Raising a lower bound a few operators at a time: 8 electrons in 7 orbitals of Co(CN)₅²⁻ with its C10–N11 bond stretched to 2.45 Å, with one electron added

Co(CN)₅²⁻, square pyramidal at the metal, with its C10–N11 bond stretched from 1.17 to 2.45 Å. We keep 8 electrons in 7 localized RHF/6-31G orbitals, and freeze the other 86. Filled in the mean field: 1 = σ(C10–N11), 2 = s(N11), 3 = pz(N11), 4 = p(C10). Empty: 5 = p(N11), 6 = pz(C10), 7 = σ*(C10–N11).

Let a_p and b_p remove an up and a down electron from orbital p, and E_pq = a_p†a_q + b_p†b_q. Then H = Σ h_pq E_pq + ½ Σ (pq|rs) (E_pq E_rs − δ_qr E_ps) is defined by these rounded integrals, with h_pq = h_qp and (pq|rs) = (qp|rs) = (rs|pq). Any others are set to zero. That can drop small repulsion integrals. With that and the rounding, this H is only a model of the active space. Energies are in millihartree.
h11 = −3000, h22 = −3779, h33 = −3278, h44 = −1953, h55 = −3390, h66 = −1994, h77 = −2533, h12 = −169, h14 = 61, h15 = 12, h17 = 507, h24 = 15, h25 = 20, h27 = 66, h36 = 97, h45 = −111, h47 = 61, h57 = −10
(11|11) = 476, (11|22) = 490, (11|33) = 473, (11|44) = 289, (11|55) = 490, (11|66) = 308, (11|77) = 420, (22|22) = 691, (22|33) = 642, (22|44) = 192, (22|55) = 672, (22|66) = 200, (22|77) = 363, (33|33) = 658, (33|44) = 199, (33|55) = 620, (33|66) = 208, (33|77) = 355, (44|44) = 494, (44|55) = 204, (44|66) = 485, (44|77) = 418, (55|55) = 724, (55|66) = 210, (55|77) = 368, (66|66) = 598, (66|77) = 462, (77|77) = 506
(12|12) = 76, (13|13) = 25, (14|14) = 9, (15|15) = 25, (16|16) = 9, (17|17) = 154, (23|23) = 128, (25|25) = 135, (27|27) = 41, (35|35) = 34, (36|36) = 5, (37|37) = 12, (45|45) = 6, (46|46) = 26, (47|47) = 21, (57|57) = 13, (67|67) = 26
(11|12) = 39, (11|14) = −7, (11|17) = −84, (11|27) = −25, (11|36) = −14, (11|45) = 14, (11|47) = −10, (22|12) = −25, (22|17) = −189, (22|27) = 22, (22|36) = −37, (22|45) = 34, (22|47) = −9, (33|12) = 12, (33|17) = −168, (33|27) = −5, (33|36) = −37, (33|45) = 30, (33|47) = −9, (44|12) = 18, (44|14) = −5, (44|17) = 116, (44|25) = −8, (44|27) = −20, (44|36) = 17, (44|45) = −29, (44|47) = −7, (55|12) = 12, (55|14) = −5, (55|17) = −180, (55|27) = −6, (55|36) = −34, (55|45) = 37, (55|47) = −9, (66|12) = 19, (66|17) = 134, (66|25) = −6, (66|27) = −22, (66|36) = 22, (66|45) = −28, (66|47) = −6, (77|12) = 28, (77|14) = −6, (77|17) = 47, (77|27) = −26, (77|45) = −9, (77|47) = −9
(12|27) = −55, (13|23) = 15, (13|37) = −16, (14|25) = 5, (14|47) = 13, (15|25) = 15, (15|57) = −18, (16|67) = 14, (17|36) = 22, (17|45) = −24, (23|26) = −11, (23|37) = −9, (24|25) = 9, (25|57) = −11

Here we add one electron, and keep the same orbitals and geometry.

E₀ is the lowest energy of this finite-basis H for 9 electrons with total spin 1/2. ⟨H⟩ is linear in the moments γ_pq = ⟨E_pq⟩ and Γ(pq|rs) = ⟨E_pq E_rs⟩ − δ_qr γ_ps, the spin-free one- and two-electron reduced density matrices (RDMs). As H is real, we can take the state to be real, with γ_pq = γ_qp and Γ(pq|rs) = Γ(rs|pq) = Γ(qp|sr). Minimizing ⟨H⟩ over all values of the moments that meet a chosen set of necessary conditions is a semidefinite program, and gives a lower bound (the variational 2-RDM method, or bootstrap).

Our operators are the excitations E_pq, the triplet excitations M_pq = √6 b_p†a_q, the singlet pairs S_pq = b_q a_p + b_p a_q, the triplet pairs T_pq = √6 a_q a_p, the hole pairs S† and T†, and c_p = √2 a_p and c†. The square roots only clear fractions. Averaging a state over all directions of its spin leaves γ and Γ unchanged, so we always do so, for trial states too. Then γ and Γ determine the averages of our operators' products. Normal ordering gives
⟨E_pq†E_rs⟩ = δ_pr γ_qs + Γ(qp|rs)
⟨S_pq†S_rs⟩ = Γ(pr|qs) + Γ(ps|qr)
For holes, add 2δ_pq w_rs + 2δ_rs w_pq − δ_ps w_rq − δ_rq w_ps to each Γ(pq|rs), where w = δ − γ.

The N-representability conditions that we impose are:
- Sum rules, two for the number of electrons and one for the total spin: Σ γ_pp = 9, Σ_r Γ(pq|rr) = 8γ_pq and Σ Γ(pq|qp) = −24.
- Box bounds: 0 ≤ γ_pp ≤ 2, 0 ≤ Γ(pp|qq) ≤ 4, and any other γ is within ±1 and Γ within ±2.
- ⟨A†A⟩ ≥ 0 for each single operator A above.
- The square O†O has ⟨O†O⟩ ≥ 0 for every real combination O of the operators in a chosen basis, so that their moment matrix ⟨A†B⟩ is positive semidefinite. It has a block for each type of operator, and the constant 1 counts as type E. Complete blocks give the P (S, T), Q (S†, T†) and G (E, M) conditions.

This H is small enough to diagonalize, so we do that first. To make a trial state, we take the main kets of the exact lowest state, and optimize and round their amplitudes. This trial state, which we don't normalize, gives an upper bound. In its kets, pq creates the singlet pair a_p†b_q† + a_q†b_p†, pp creates a_p†b_p†, and a lone p creates a_p†.
ψ = 50|11 22 33 44 5⟩ + 25|11 22 36 44 5⟩ + 21|17 22 33 44 5⟩ − 11|22 33 44 77 5⟩ + 8|11 22 35 44 6⟩ + 7|15 22 33 44 7⟩ − 5|11 22 33 66 5⟩ + 3|11 22 33 44 7⟩ + 3|11 22 33 47 5⟩ − 3|17 22 36 44 5⟩ − 2|11 22 36 55 4⟩ − 2|11 27 33 44 5⟩ − 2|11 33 44 77 5⟩ − 2|13 22 44 56 7⟩ − 2|15 22 44 67 3⟩ − 2|17 22 33 66 5⟩ − 2|22 33 55 77 4⟩ − 2|22 36 44 77 5⟩ − |11 22 36 57 4⟩ − |11 22 36 77 5⟩ + |11 27 36 44 5⟩ − |12 33 44 77 5⟩ − |17 22 33 55 4⟩ − |17 22 36 55 4⟩
Its energy is U ≈ −12851.404. The orbitals hold 1.76, 2.00, 1.75, 1.98, 1.00, 0.26 and 0.25 electrons. By the gap we mean U minus the lower bound, and by a gain or loss a rise or fall of the lower bound. We also solve with complete blocks beforehand, and use that bound and E₀ to judge our progress and decide when to stop.

We start from 49 operators, and add 10 by a quick search that, after each solve, takes the candidate with the highest estimated gain per operator. That gives this basis:
Complete blocks: M
Block E: E17, E22, E33, E36, E44, E54, E55, E66, E71, E77
The bound is then −13344.

At each step we look for single operators or small groups that would rule out the current minimizer, and shortlist them, mainly by cheap estimates that use ψ. We try each candidate by solving again, and keep the one that raises the bound most per operator. Those that we show or work through are picked afterwards: the winner, and a sample that favours large gains and violations. Choices are made before rounding, and ties or very near ties are broken arbitrarily. Gains, losses and computed bounds follow from the rounded gaps, so a very small gain or loss shows as zero. Moments, matrix entries, weights and other diagnostics are each rounded from unrounded values, so they can disagree in the last digits, or show as zero when small. Numbers are computed in floating point unless they are called proved. Proved bounds are rounded outwards, and the windows between them come from the printed numbers. By the minimizer we mean the optimal moments, taken near their analytic centre if they aren't unique.

The dual solution is a certificate: it writes ⟨H⟩ as the bound plus nonnegative terms, such as weighted squares. A term's slack is its value in ψ, so the slacks add up to the gap and show where the bound, or ψ, falls short. In a tight certificate, an operator's square can therefore have a large weight only if the operator nearly annihilates ψ. A certificate's split into squares isn't unique, so squares that we quote in different places can come from different splits. If a square averages to −v at the minimizer, forcing it up to zero should raise the bound by about kv²/2, where k is its stiffness. A new operator often gains more than that, since it allows other squares too. One extra solve gives the stiffness of every square: 1/k = gᵀ(∇²Φ)⁻¹g, where g is the gradient of that average with respect to the independent moments, and Φ = −μ Σ log det is the interior-point solver's barrier, summed over the blocks and scalar inequalities, at the central path's point with μ = gap/200.

Step 1. The gap is 493. We try 26 candidates, and show 7.
Slack in each block or other part of the certificate, leaving out any that rounds to zero: single operators 93, E 115, M 285.
Terms with most slack, taking at most one from each block: the square of E66 + 0.96 E17 + 0.91 E44 + 0.85 E71 + … with weight 105 has 81; the square of M21 − 0.73 M55 − 0.72 M27 − 0.67 M33 + … with weight 34 has 70.
The off-diagonal moments that lower the minimizer's energy most, relative to ψ, are γ17 = 0.00 (0.23 in ψ; coefficient 1014 in ⟨H⟩, counting every term with this moment), Γ(17|44) = −0.04 (0.45 in ψ; coefficient 232 in ⟨H⟩), γ36 = −0.02 (0.42 in ψ; coefficient 194 in ⟨H⟩) and Γ(12|27) = 0.54 (−0.23 in ψ; coefficient −110 in ⟨H⟩).
add | lowest eigenvector of the enlarged matrix | eigenvalue −v | eigenvector's square in ψ | k | kv²/2 | gain
E15 | 0.6 E33 − 0.6 E15 − 0.3 E77 − 0.2 E66 + … | −0.56 | 0.65 | 14 | 2 | 3
E21 | 0.7 E21 − 0.4 E33 + 0.4 E77 − 0.3 E55 + … | −1.4 | 0.29 | 63 | 62 | 52
E27 | 0.7 E27 − 0.4 E44 − 0.3 E66 + 0.3 E55 + … | −1.3 | 0.06 | 57 | 48 | 54
E47 | 0.7 E47 + 0.6 E66 + 0.2 E36 − 0.2 E22 + … | −1.6 | 0.30 | 14 | 18 | 13
E57 | 0.6 E57 + 0.4 E36 + 0.4 E54 − 0.3 E66 + … | −1.1 | 0.62 | 12 | 7 | 7
E74 | 0.7 E74 + 0.7 E66 − 0.2 E22 − 0.2 E55 + … | −1.4 | 1.1 | 15 | 15 | 12
S12†, S27† | 0.7 S12† − 0.7 S27† | −0.62 | 0.001 | 460 | 88 | 67
We keep E27, which moves an electron from σ*(C10–N11) to s(N11). Since E27 puts an electron into the nearly full s(N11), it nearly annihilates ψ, and its square averages to only 0.0076 there. The new certificate has E27 in the square of E17 + 0.83 E71 + 0.72 E44 − 0.28 E27 + …, with weight 75, and its cross terms with E27 supply −30 of the coefficient −40 of Γ(27|44) in ⟨H⟩.

Step 2. The gap is 439. We try 26 candidates, and show 13.
(a) The minimizer has Γ(12|33) = 0.85 (0.05 in ψ; coefficient 24 in ⟨H⟩), Γ(33|66) = 1.38 (0.28 in ψ), Γ(12|66) = −0.42 (0.00 in ψ; coefficient 38 in ⟨H⟩), γ11 = 1.26, γ33 = 1.37, γ66 = 1.10, Γ(12|21) = −0.98, Γ(33|33) = 0.74 and Γ(66|66) = 0.20. For O = E21 − 0.7 E33 + 0.7 E66,
⟨O†O⟩ = [γ11 + Γ(12|21)] + 0.49[γ33 + Γ(33|33)] + 0.49[γ66 + Γ(66|66)] − 1.4Γ(12|33) + 1.4Γ(12|66) − 0.98Γ(33|66) = 0.28 + 1.03 + 0.64 − 1.19 − 0.59 − 1.35 = −1.18, against 1.4 in ψ.
Adding E21 would give the enlarged matrix the lowest eigenvalue −1.2, whose eigenvector's square has stiffness 56, which suggests a gain of 40. It gains 52.
(b) The minimizer has Γ(47|66) = −1.72 (0.01 in ψ; coefficient −12 in ⟨H⟩), Γ(22|66) = 1.81 (0.52 in ψ), γ22 = 1.65, γ77 = 1.04, Γ(22|22) = 1.29, Γ(22|47) = 0.42 and Γ(47|74) = −0.47. For O = E47 + E66 − 0.5 E22,
⟨O†O⟩ = [γ77 + Γ(47|74)] + [γ66 + Γ(66|66)] + 0.25[γ22 + Γ(22|22)] + 2Γ(47|66) − Γ(22|47) − Γ(22|66) = 0.57 + 1.30 + 0.74 − 3.44 − 0.42 − 1.81 = −3.06, against 0.63 in ψ.
Adding E47 would give eigenvalue −1.7 and stiffness 14, so we expect 20. It gains 15.
Gains from other candidates: the constant → 38; E15 → 2; E45 → 25; E47 and E74 → 17; E51 → 5; E52 → 10; E74 → 16; E75 → 2; S11†, S33† and S55† → 44; S22† and S55† → 36; S44†, S66† and S77† → 46.
We keep E21, which moves an electron from σ(C10–N11) to s(N11). Since E21 puts an electron into the nearly full s(N11), it nearly annihilates ψ, and its square averages to only 0.0053 there. The new certificate has E21 in the square of E21 − 0.78 E27 − 0.52 E22 + 0.5 E66 + …, with weight 55, and its cross terms with E21 supply −86 of the coefficient −110 of Γ(12|27) in ⟨H⟩.

Step 3. The gap is 387. We try 25 candidates, and show 7.
The minimizer has Γ(36|45) = −1.05 (0.06 in ψ; coefficient 0 in ⟨H⟩), Γ(15|63) = 0.73 (0.00 in ψ; coefficient 0 in ⟨H⟩), γ44 = 1.38, γ55 = 1.20, γ66 = 1.07, Γ(15|45) = 0.08, Γ(15|51) = −0.84, Γ(36|63) = −0.06 and Γ(45|54) = −0.23. For O = E15 − E36 − 0.7 E54,
⟨O†O⟩ = [γ55 + Γ(15|51)] + [γ66 + Γ(36|63)] + 0.49[γ44 + Γ(45|54)] − 2Γ(15|63) − 1.4Γ(15|45) + 1.4Γ(36|45) = 0.36 + 1.01 + 0.56 − 1.46 − 0.11 − 1.47 = −1.11, against 1.1 in ψ.
Adding E15 would give eigenvalue −0.77 and stiffness 13, so we expect 4. It gains 3.
Other candidates:
add | eigenvector | −v | in ψ | k | kv²/2 | gain
1 | 0.5 E66 + 0.4 E44 − 0.3 E21 − 0.7 + … | −0.12 | 0.082 | 1800 | 13 | 33
E47 | 0.7 E47 + 0.6 E66 + 0.2 E36 − 0.2 E33 + … | −1.6 | 0.27 | 13 | 17 | 10
E74 | 0.7 E66 + 0.6 E74 − 0.2 E33 − 0.2 E55 + … | −1.4 | 1.0 | 14 | 14 | 12
S11†, S33†, S55† | 0.6 S33† + 0.6 S55† + 0.5 S11† | −1.9 | 0.04 | 50 | 90 | 42
S44†, S66†, S77† | 0.7 S66† + 0.6 S44† + 0.4 S77† | −1.9 | 1.6 | 48 | 87 | 39
T36†, T45† | 0.7 T45† + 0.7 T36† | −1.9 | 0.04 | 8.1 | 15 | 9
We keep the constant.

Step 4. The gap is 354. We try 23 candidates, and show 13.
Terms with most slack: the square of E66 + 0.77 E44 + 0.65 E17 − 0.78 + … with weight 189 has 68; the square of M21 − 0.77 M55 − 0.7 M27 − 0.63 M17 + … with weight 18 has 48.
(a) The minimizer has Γ(14|66) = −0.85 (0.00 in ψ; coefficient 0 in ⟨H⟩), Γ(55|66) = 1.21 (0.26 in ψ), γ44 = 1.28 (1.98 in ψ), γ55 = 1.16, γ66 = 1.04, Γ(14|41) = −0.92, Γ(14|55) = 0.47, Γ(55|55) = 0.31 and Γ(66|66) = 0.09. For O = E14 + 0.9 E66 − 0.7 E55,
⟨O†O⟩ = [γ44 + Γ(14|41)] + 0.81[γ66 + Γ(66|66)] + 0.49[γ55 + Γ(55|55)] + 1.8Γ(14|66) − 1.4Γ(14|55) − 1.26Γ(55|66) = 0.36 + 0.92 + 0.72 − 1.53 − 0.66 − 1.52 = −1.71, against 0.65 in ψ.
Adding E14 would give eigenvalue −1.3 and stiffness 15, so we expect 13. It gains 12.
(b) The minimizer has Γ(35|35) = −0.52 (0.00 in ψ; coefficient 34 in ⟨H⟩) and Γ(33|33) = 0.70 (1.51 in ψ). For A = S33† and B = S55†,
⟨A†A⟩ = 4 − 4γ33 + 2Γ(33|33) = 0
⟨A†B⟩ = 2Γ(35|35) = −1.03, ⟨B†B⟩ = 4 − 4γ55 + 2Γ(55|55) = 0
So O = A + B has ⟨O†O⟩ = −2.1, against 0.01 in ψ.
Adding S33† and S55† would give eigenvalue −1.0 and stiffness 120, so we expect 60. They gain 19.
Gains from other candidates: E14, E47 and E74 → 30; E25 → 6; E45 → 27; E47 → 12; E51 → 7; E52 → 5; E74 → 13; S44, S66 and S77 → 27; S11†, S33† and S55† → 36; S44†, S66† and S77† → 34; T36† and T45† → 9.
We keep E45, which moves an electron from p(N11) to p(C10). The new certificate has E45 in the square of E66 + 0.94 E44 + 0.66 E17 − 0.26 E45 − 0.87 + …, with weight 92, and its cross terms with E45 supply −32 of the coefficient −48 of Γ(17|54) in ⟨H⟩.

Step 5. The gap is 327. We try 21 candidates, and show 12.
(a) The minimizer has Γ(12|27) = 0.25 (−0.23 in ψ; coefficient −110 in ⟨H⟩), Γ(12|12) = −0.30 (0.01 in ψ; coefficient 76 in ⟨H⟩), γ11 = 1.47 (1.76 in ψ), γ17 = −0.04, γ22 = 1.74, γ77 = 0.94, Γ(12|21) = −1.22, Γ(12|72) = 0.23 and Γ(27|72) = −0.58. For O = E21 − 0.8 E27 + 0.7 E12,
⟨O†O⟩ = [γ11 + Γ(12|21)] + 0.64[γ77 + Γ(27|72)] + 0.49[γ22 + Γ(12|21)] − 1.6[γ17 + Γ(12|27)] + 1.4Γ(12|12) − 1.12Γ(12|72) = 0.25 + 0.23 + 0.25 − 0.34 − 0.42 − 0.26 = −0.29, against 0.12 in ψ.
Adding E12 would give eigenvalue −0.25 and stiffness 130, so we expect 4. It gains 22.
(b) The minimizer has Γ(47|66) = −1.68 (0.01 in ψ; coefficient −12 in ⟨H⟩), γ44 = 1.28, γ66 = 1.02, Γ(47|74) = −0.78 and Γ(66|66) = 0.03. For O = E74 + 0.9 E66,
⟨O†O⟩ = [γ44 + Γ(47|74)] + 0.81[γ66 + Γ(66|66)] + 1.8Γ(47|66) = 0.50 + 0.85 − 3.02 = −1.67, against 2.0 in ψ.
Adding E74 would give eigenvalue −1.6 and stiffness 14, so we expect 18. It gains 15.
(c) The minimizer has Γ(35|35) = −0.56 (0.00 in ψ; coefficient 34 in ⟨H⟩), Γ(33|33) = 0.72 (1.51 in ψ), γ55 = 1.18 (1.00 in ψ), γ33 = 1.36 and Γ(55|55) = 0.37. For O = S33† + S55†,
⟨O†O⟩ = [4 − 4γ33 + 2Γ(33|33)] + [4 − 4γ55 + 2Γ(55|55)] + 4Γ(35|35) = 0.00 + 0.02 − 2.24 = −2.22, against 0.01 in ψ.
Adding S33† and S55† would give eigenvalue −1.1 and stiffness 150, so we expect 91. They gain 19.
Gains from other candidates: E14 → 15; E24 → 3; E41, E47 and E74 → 33; E42 → 4; E47 → 15; E51 → 6; E52 → 6; E75 → 1; S44, S66 and S77 → 30.
We keep E12, which moves an electron from s(N11) to σ(C10–N11). The new certificate has E12 in the square of E21 − 0.92 E27 + 0.51 E12 + 2.99 + …, with weight 73, and its cross terms with E12 supply all of the coefficient 76 of Γ(12|12) in ⟨H⟩.

Step 6. The gap is 305. We try 20 candidates, and show 7.
Off the diagonal, the energy is lowered most by γ17 = −0.04 (0.23 in ψ; coefficient 1014 in ⟨H⟩), Γ(17|44) = −0.09 (0.45 in ψ; coefficient 232 in ⟨H⟩) and γ36 = −0.08 (0.42 in ψ; coefficient 194 in ⟨H⟩).
The minimizer has γ66 = 1.01 (0.26 in ψ), Γ(44|44) = 0.56 (1.97 in ψ), Γ(67|67) = −0.66 (0.00 in ψ; coefficient 26 in ⟨H⟩), γ44 = 1.28, γ77 = 0.92, Γ(46|46) = −0.54, Γ(47|47) = −0.59, Γ(66|66) = 0.02 and Γ(77|77) = 0.64. For O = S44† + S66† + 0.7 S77†,
⟨O†O⟩ = [4 − 4γ44 + 2Γ(44|44)] + [4 − 4γ66 + 2Γ(66|66)] + 0.49[4 − 4γ77 + 2Γ(77|77)] + 4Γ(46|46) + 2.8Γ(47|47) + 2.8Γ(67|67) = 0.00 + 0.00 + 0.78 − 2.16 − 1.65 − 1.85 = −4.88, against 3.9 in ψ.
Adding S44†, S66† and S77† would give eigenvalue −2.0 and stiffness 50, so we expect 100. They gain 37.
Other candidates:
add | eigenvector | −v | in ψ | k | kv²/2 | gain
E14 | 0.7 E14 + 0.5 E66 − 0.3 E77 + 0.3 E33 + … | −1.2 | 0.22 | 21 | 15 | 15
E25 | 0.7 E25 − 0.4 E17 − 0.3 E71 − 0.3 E21 + … | −0.71 | 0.11 | 15 | 4 | 4
E47 | 0.7 E47 + 0.6 E66 − 0.2 E33 − 0.1 E55 + … | −1.8 | 0.39 | 14 | 23 | 14
E74 | 0.7 E66 + 0.7 E74 − 0.2 E33 − 0.1 E55 + … | −1.6 | 1.3 | 14 | 18 | 14
S11†, S33†, S55† | 0.6 S33† + 0.6 S55† + 0.4 S11† | −1.8 | 0.03 | 64 | 104 | 38
S33†, S55† | 0.7 S33† + 0.7 S55† | −1.1 | <0.01 | 150 | 91 | 19
We keep E14, which moves an electron from p(C10) to σ(C10–N11).

Step 7. The gap is 290.0. We try 20 candidates, and show 13.
(a) The minimizer has Γ(25|25) = −0.31 (0.00 in ψ; coefficient 135 in ⟨H⟩), Γ(22|22) = 1.66 (1.99 in ψ), γ55 = 1.16 (1.00 in ψ), γ22 = 1.83 and Γ(55|55) = 0.33. For O = S22† + S55†,
⟨O†O⟩ = [4 − 4γ22 + 2Γ(22|22)] + [4 − 4γ55 + 2Γ(55|55)] + 4Γ(25|25) = 0.00 + 0.02 − 1.24 = −1.22, against 0.01 in ψ.
Adding S22† and S55† would give eigenvalue −0.62 and stiffness 250, so we expect 48. They gain 26.9.
(b) The minimizer has Γ(67|67) = −0.67 (0.00 in ψ; coefficient 26 in ⟨H⟩), Γ(44|44) = 0.63 (1.97 in ψ), Γ(46|46) = −0.56 (−0.14 in ψ; coefficient 26 in ⟨H⟩), Γ(47|47) = −0.57, Γ(66|66) = 0.05 and Γ(77|77) = 0.61. For O = S66 + 0.7 S44 + 0.7 S77,
⟨O†O⟩ = 2Γ(66|66) + 0.98Γ(44|44) + 0.98Γ(77|77) + 2.8Γ(46|46) + 2.8Γ(67|67) + 1.96Γ(47|47) = 0.10 + 0.62 + 0.60 − 1.57 − 1.88 − 1.12 = −3.25, against 1.6 in ψ.
Adding S44, S66 and S77 would give eigenvalue −1.6 and stiffness 49, so we expect 63. They gain 28.9.
(c) The minimizer has γ66 = 1.02 (0.26 in ψ), γ44 = 1.31 and γ77 = 0.88. For O = S44† + S66† + 0.7 S77†,
⟨O†O⟩ = [4 − 4γ44 + 2Γ(44|44)] + [4 − 4γ66 + 2Γ(66|66)] + 0.49[4 − 4γ77 + 2Γ(77|77)] + 4Γ(46|46) + 2.8Γ(47|47) + 2.8Γ(67|67) = 0.02 + 0.02 + 0.83 − 2.24 − 1.60 − 1.88 = −4.85, against 3.9 in ψ.
Adding S44†, S66† and S77† would give eigenvalue −2.0 and stiffness 50, so we expect 100. They gain 32.7.
Gains from other candidates: E16, E67 and E76 → 25.5; E24 → 1.2; E47 → 6.0; E47 and E74 → 17.0; E52 → 4.2; E72 → 10.8; E74 → 6.6; E75 → 0.9; S11†, S33† and S55† → 39.7; S33† and S55† → 19.8.
We keep S22† and S55†.

Step 8. The gap is 263.1. We try 31 candidates, and show 11.
Slack by part: single operators 5, E 83, M 175.
Terms with most slack: the square of E66 + 0.75 E44 + 0.64 E17 − 0.66 + … with weight 202 has 46; the square of M17 − 0.99 M21 + 0.96 M27 + 0.94 M55 + … with weight 11 has 37.
(a) The minimizer has Γ(47|66) = −0.76 (0.01 in ψ; coefficient −12 in ⟨H⟩), Γ(47|74) = −0.85 (−0.24 in ψ; coefficient 21 in ⟨H⟩), γ66 = 1.02, γ77 = 0.85 and Γ(66|66) = 0.04. For O = E47 + 0.5 E66,
⟨O†O⟩ = [γ77 + Γ(47|74)] + 0.25[γ66 + Γ(66|66)] + Γ(47|66) = 0.00 + 0.27 − 0.76 = −0.49, against 0.091 in ψ.
Adding E47 would give eigenvalue −1.1 and stiffness 12, so we expect 7.3. It gains 5.5.
(b) The minimizer has γ44 = 1.32 (1.98 in ψ) and Γ(36|45) = −0.91 (0.06 in ψ; coefficient 0 in ⟨H⟩). For A = E24, B = E36, C = E54 and D = E17,
⟨A†A⟩ = γ44 + Γ(24|42) = 0.17
⟨A†B⟩ = Γ(24|63) = −0.06, ⟨B†B⟩ = γ66 + Γ(36|63) = 1.17
⟨A†C⟩ = Γ(24|45) = −0.35, ⟨B†C⟩ = Γ(36|45) = −0.91, ⟨C†C⟩ = γ44 + Γ(45|54) = 1.29
⟨A†D⟩ = Γ(17|42) = 0.11, ⟨B†D⟩ = Γ(17|63) = 0.19, ⟨C†D⟩ = Γ(17|45) = 0.12, ⟨D†D⟩ = γ77 + Γ(17|71) = 0.50
So O = A + 0.6B + 0.6C − 0.5D has ⟨O†O⟩ = −0.26, against 0.40 in ψ.
Adding E24 would give eigenvalue −0.20 and stiffness 26, so we expect 0.5. It gains 2.0.
(c) The minimizer has Γ(35|35) = −0.59 (0.00 in ψ; coefficient 34 in ⟨H⟩) and Γ(33|33) = 0.53 (1.51 in ψ). For A = S33† and B = S55†,
⟨A†A⟩ = 4 − 4γ33 + 2Γ(33|33) = 0
⟨A†B⟩ = 2Γ(35|35) = −1.19, ⟨B†B⟩ = 4 − 4γ55 + 2Γ(55|55) = 0.13
So O = A + 0.9B has ⟨O†O⟩ = −2.0, against 0.01 in ψ.
Adding S33† would give eigenvalue −1.3 and stiffness 190, so we expect 161. It gains 42.1.
Gains from other candidates: E15 → 1.2; E16, E67 and E76 → 25.9; E41 → 2.6; E52 → 5.9; E75 → 0.9; S44, S66 and S77 → 28.6; S25† → 0.8; S36† → 1.6.
We keep S33†, which puts a singlet pair into pz(N11). The new certificate has S33† in the square of S33† + 0.81 S22† + 0.23 S55†, with weight 39, and its cross terms with S33† supply 125 of the coefficient 128 of Γ(23|23) in ⟨H⟩.

Step 9. The gap is 221.0. We try 30 candidates, and show 12.
(a) The minimizer has Γ(16|67) = −0.91 (0.00 in ψ; coefficient 28 in ⟨H⟩), Γ(67|76) = −0.77 (0.00 in ψ; coefficient 26 in ⟨H⟩), Γ(67|67) = −0.63 (0.00 in ψ; coefficient 26 in ⟨H⟩), γ66 = 0.99, γ77 = 0.83, Γ(16|61) = −0.56 and Γ(16|76) = −0.27. For O = E76 + 0.8 E16 + 0.8 E67,
⟨O†O⟩ = [γ66 + Γ(67|76)] + 0.64[γ66 + Γ(16|61)] + 0.64[γ77 + Γ(67|76)] + 1.6Γ(16|67) + 1.6Γ(67|67) + 1.28Γ(16|76) = 0.22 + 0.28 + 0.04 − 1.46 − 1.01 − 0.35 = −2.28, against 0.42 in ψ.
Adding E16, E67 and E76 would give eigenvalue −1.0 and stiffness 88, so we expect 44. They gain 26.2, though none of them helps alone.
(b) The minimizer has Γ(33|33) = 0.73 (1.51 in ψ), Γ(13|73) = 0.25 (0.00 in ψ; coefficient −32 in ⟨H⟩), γ11 = 1.48, γ33 = 1.36, Γ(11|77) = 0.63 and Γ(17|71) = −0.31. For O = S17† − S33†,
⟨O†O⟩ = [2 − γ11 − γ77 + Γ(11|77) + Γ(17|71)] + [4 − 4γ33 + 2Γ(33|33)] − 4Γ(13|73) = 0.01 + 0.02 − 1.00 = −0.97, against 0.31 in ψ.
Adding S17† would give eigenvalue −0.72 and stiffness 83, so we expect 22. It gains 36.3.
(c) The minimizer has γ55 = 1.12 (1.00 in ψ) and Γ(45|55) = −0.13 (0.02 in ψ; coefficient 74 in ⟨H⟩). For A = S55†, B = S22† and C = S45†,
⟨A†A⟩ = 4 − 4γ55 + 2Γ(55|55) = 0.08
⟨A†B⟩ = 2Γ(25|25) = −0.08, ⟨B†B⟩ = 4 − 4γ22 + 2Γ(22|22) = 0.08
⟨A†C⟩ = −2γ45 + 2Γ(45|55) = −0.46, ⟨B†C⟩ = 2Γ(24|25) = −0.13, ⟨C†C⟩ = 2 − γ44 − γ55 + Γ(44|55) + Γ(45|54) = 0.96
So O = A + 0.5B + 0.5C has ⟨O†O⟩ = −0.27, against 0.015 in ψ.
Adding S45† would give eigenvalue −0.24 and stiffness 40, so we expect 1.2. It gains 3.8.
Gains from other candidates: E15 → 1.2; E41 → 2.9; E47 → 6.0; E47 and E74 → 17.0; S44, S66 and S77 → 28.2; S11† → 21.2; S15† → 0.3; S66† → 0.5; S77† → 10.6.
We keep S17†, which puts a singlet pair into σ(C10–N11) and σ*(C10–N11).

Step 10. The gap is 184.7. We try 30 candidates, and show 7.
Slack by part: single operators 5, E 57, M 119, S† 4.
Terms with most slack: the square of E66 + 0.78 E44 + 0.65 E17 − 0.71 + … with weight 190 has 35; the square of M21 + 0.99 M22 − 0.71 M55 − 0.63 M33 + … with weight 9.4 has 22.
add | eigenvector | −v | in ψ | k | kv²/2 | gain
E16, E67, E76 | 0.7 E76 + 0.5 E67 + 0.5 E16 | −0.89 | 0.19 | 82 | 32 | 20.0
E47 | 0.7 E47 + 0.5 E66 + 0.3 E36 − 0.2 E33 + … | −0.95 | 0.20 | 9.2 | 4.2 | 4.2
S11†, S44†, S66†, S77† | 0.5 S66† + 0.5 S44† + 0.4 S77† + 0.3 S11† + … | −2.5 | 1.0 | 25 | 78 | 65.2
S44†, S66† | 0.6 S44† + 0.6 S66† + 0.4 S17† + 0.2 S55† + … | −1.5 | 0.90 | 29 | 33 | 27.5
S44†, S66†, S77† | 0.6 S44† + 0.6 S66† + 0.4 S77† + 0.3 S17† + … | −2.2 | 1.1 | 33 | 80 | 45.0
S57† | 0.9 S33† − 0.4 S57† + 0.2 S17† − 0.1 S55† + … | −0.25 | 0.19 | 15 | 0.5 | 0.5
S66† | 0.7 S66† + 0.6 S17† + 0.3 S33† + 0.2 S55† + … | −0.45 | 1.6 | 39 | 3.9 | 5.0
We keep S11†, S44†, S66† and S77†. The new certificate has S77† in the square of S22† + 0.71 S17† + 0.59 S44† + 0.46 S77† + …, with weight 17, and its cross terms with S77† supply 19 of the coefficient 21 of Γ(47|47) in ⟨H⟩.

Step 11. The gap is 119.5. We try 28 candidates, and show 9.
(a) The minimizer has Γ(33|66) = 1.30 (0.28 in ψ), Γ(15|33) = −0.39 (−0.01 in ψ; coefficient 0 in ⟨H⟩), Γ(15|66) = 0.22 (0.00 in ψ; coefficient 0 in ⟨H⟩), γ33 = 1.43, γ55 = 1.11, γ66 = 0.92, Γ(15|51) = −1.05, Γ(33|33) = 0.85 and Γ(66|66) = 0. For O = E15 − 0.7 E66 + 0.5 E33,
⟨O†O⟩ = [γ55 + Γ(15|51)] + 0.49[γ66 + Γ(66|66)] + 0.25[γ33 + Γ(33|33)] − 1.4Γ(15|66) + Γ(15|33) − 0.7Γ(33|66) = 0.06 + 0.45 + 0.57 − 0.31 − 0.39 − 0.91 = −0.53, against 0.82 in ψ.
Adding E15 would give eigenvalue −0.46 and stiffness 11, so we expect 1.2. It gains 1.9.
(b) The minimizer has Γ(15|25) = −0.14 (0.00 in ψ; coefficient 30 in ⟨H⟩) and γ55 = 1.11 (1.00 in ψ). For A = S12† and B = S55†,
⟨A†A⟩ = 2 − γ11 − γ22 + Γ(11|22) + Γ(12|21) = 0
⟨A†B⟩ = 2Γ(15|25) = −0.28, ⟨B†B⟩ = 4 − 4γ55 + 2Γ(55|55) = 0.03
So O = A + B has ⟨O†O⟩ = −0.53, against 0.009 in ψ.
Adding S12† would give eigenvalue −0.37 and stiffness 100, so we expect 6.8. It gains 6.7.
Gains from other candidates: E16 and E76 → 5.3; E47 → 3.5; E63 → 5.4; S16 and S67 → 6.0; S24† → 0.6; S25† → 0.2; T12† and T45† → 2.5.
We keep S12†, which puts a singlet pair into σ(C10–N11) and s(N11).

Step 12. The gap is 112.8. We try 27 candidates, and show 7.
Slack by part: single operators 3, E 32, M 56, S† 22.
Terms with most slack: the square of E66 + 0.8 E44 + 0.7 E17 − 0.83 + … with weight 179 has 21; the square of S17† + 0.41 S66† + 0.37 S44† + 0.32 S77† + … with weight 29 has 18; the square of M17 − 0.74 M22 − 0.72 M21 + 0.69 M55 + … with weight 10 has 17.
add | eigenvector | −v | in ψ | k | kv²/2 | gain
E25 | 0.7 E25 + 0.4 E33 − 0.3 E44 − 0.2 E17 + … | −0.42 | 0.054 | 25 | 2.2 | 3.2
E47 | 0.7 E47 + 0.6 E66 − 0.3 E33 − 0.1 E17 + … | −0.72 | 0.31 | 11 | 2.9 | 2.9
E52 | 0.5 E33 − 0.4 E44 + 0.4 E52 + 0.4 E14 + … | −0.20 | 0.23 | 45 | 0.9 | 2.7
E63 | 0.6 E17 + 0.4 E63 + 0.4 E45 + 0.3 E77 + … | −0.25 | 0.37 | 43 | 1.3 | 5.1
S16, S67 | 0.9 S67 + 0.5 S16 | −0.30 | 0.018 | 120 | 5.4 | 5.5
S27† | 0.7 S27† + 0.4 S17† − 0.4 S55† − 0.3 S12† + … | −0.11 | 0.031 | 190 | 1.1 | 6.2
S36† | 0.6 S33† − 0.6 S55† − 0.4 S36† + 0.2 S22† + … | −0.16 | 0.072 | 23 | 0.3 | 1.2
We keep S27†, which puts a singlet pair into s(N11) and σ*(C10–N11).

In tables, O combines the new operators, and perhaps some already in the basis, so that its square has a negative average at the minimizer.

Steps 13 to 22, showing only what we keep:
step | gap | add | O | ⟨O†O⟩ | in ψ | gain
13 | 106.6 | E63 | E17 + 0.6 E63 + 0.5 E45 + 0.4 E77 − 0.3 E33 | −0.33 | 0.51 | 4.9
14 | 101.7 | E41 | E55 − 0.7 E66 − 0.6 E14 − 0.6 E33 − 0.6 E41 + 0.3 E45 | −0.19 | 0.16 | 3.9
15 | 97.8 | E47 | E47 + 0.8 E66 − 0.4 E33 | −0.94 | 0.43 | 6.2
16 | 91.6 | S16, S67 | S67 + 0.6 S16 | −0.55 | 0.033 | 9.0
17 | 82.6 | E51, E57 | E57 − 0.8 E51 − 0.4 E63 | −0.77 | 0.59 | 8.5
18 | 74.1 | E25 | E25 + 0.5 E14 + 0.5 E33 − 0.4 E44 | −0.33 | 0.11 | 3.4
19 | 70.7 | E15, E75 | E15 + 0.6 E25 − 0.3 E75 | −0.22 | 0.11 | 5.3
20 | 65.4 | S13†, S37† | S13† − 0.6 S37† | −0.35 | 0.020 | 3.8
21 | 61.6 | E16, E67, E76 | E16 + 0.7 E76 + 0.6 E67 | −0.46 | 0.22 | 5.4
22 | 56.2 | S45† | S55† + 0.6 S22† + 0.4 S45† | −0.11 | 0.014 | 1.2

At step 22 we also tried adding many operators at once and pruning them, but got no better small group. With 32 operators added, the bound is −12906.4 and the gap is 55.0. We stop here to keep the program small.

Gains from completing one block: E → 7.6; S → 3.0; S† → 11.1; T → 0.0; T† → 4.0.
Completing every block, which gives all of P, Q and G, would leave a gap of 34.3. Adding the T1 and T2 conditions as well, ⟨O†O + OO†⟩ ≥ 0 for every cubic O, would leave 17.66.

To see which of the first 18 choices still matter, we take each out of the final basis in turn:
operators | gain when added | loss if removed now
E27 | 54 | 17.7
E21 | 52 | 1.5
1 | 33 | 12.6
E45 | 27 | 37.4
E12 | 22 | 0.1
E14 | 15 | 4.4
S22†, S55† | 26.9 | 75.7
S33† | 42.1 | 45.9
S17† | 36.3 | 14.5
S11†, S44†, S66†, S77† | 65.2 | 45.5
S12† | 6.7 | 3.0
S27† | 6.2 | 2.3
E63 | 4.9 | 13.6
E41 | 3.9 | 10.6
E47 | 6.2 | 9.1
S16, S67 | 9.0 | 0.4
E51, E57 | 8.5 | 7.0
E25 | 3.4 | 4.8

The sum-of-squares certificate for the conditions that we chose, rounded to rational numbers and verified in exact arithmetic, proves E₀ ≥ −12906.5. These are some of its main squares:
weight | operator | slack
205 | E66 + 0.83 E44 + 0.68 E17 − 1.56 + … | 15
67 | E55 + 0.9 E33 − 0.67 E17 − 3.32 + … | 3
27 | E17 + 0.5 E44 + 0.39 E77 − 0.38 E22 + … | 4
24 | S44† + 0.3 S17† + 0.27 S66† + 0.22 S77† + … | 4
11 | M17 − 0.28 M71 − 0.19 M14 − 0.17 M11 + … | 2
8.1 | M11 + 0.59 M77 − 0.31 M47 − 0.26 M41 + … | 2
To see why E44 and E22 go together, note that E44|11 22 33 44 5⟩ = E22|11 22 33 44 5⟩. So this ket of ψ is annihilated by E44 − E22. Its square averages to 0.047 in ψ, against 3.9 for E44 alone.
Note that M17|22 33 44 77 5⟩ = −M71|11 22 33 44 5⟩. These kets have amplitudes −11 and 50 in ψ, so they cancel in M17 − 0.22 M71. Its square averages to 0.080 in ψ, against 0.22 for M17 alone.
Note that M11|17 22 33 44 5⟩ = −M77|17 22 33 44 5⟩. So this ket of ψ is annihilated by M11 + M77. Its square averages to 0.20 in ψ, against 0.54 for M11 alone.

With the trial state, we have proved −12906.5 ≤ E₀ ≤ −12851.4, a window of 55.1. Our earlier diagonalization gave E₀ ≈ −12855.5, so the lower bound is off by 51.0 and the upper by 4.1.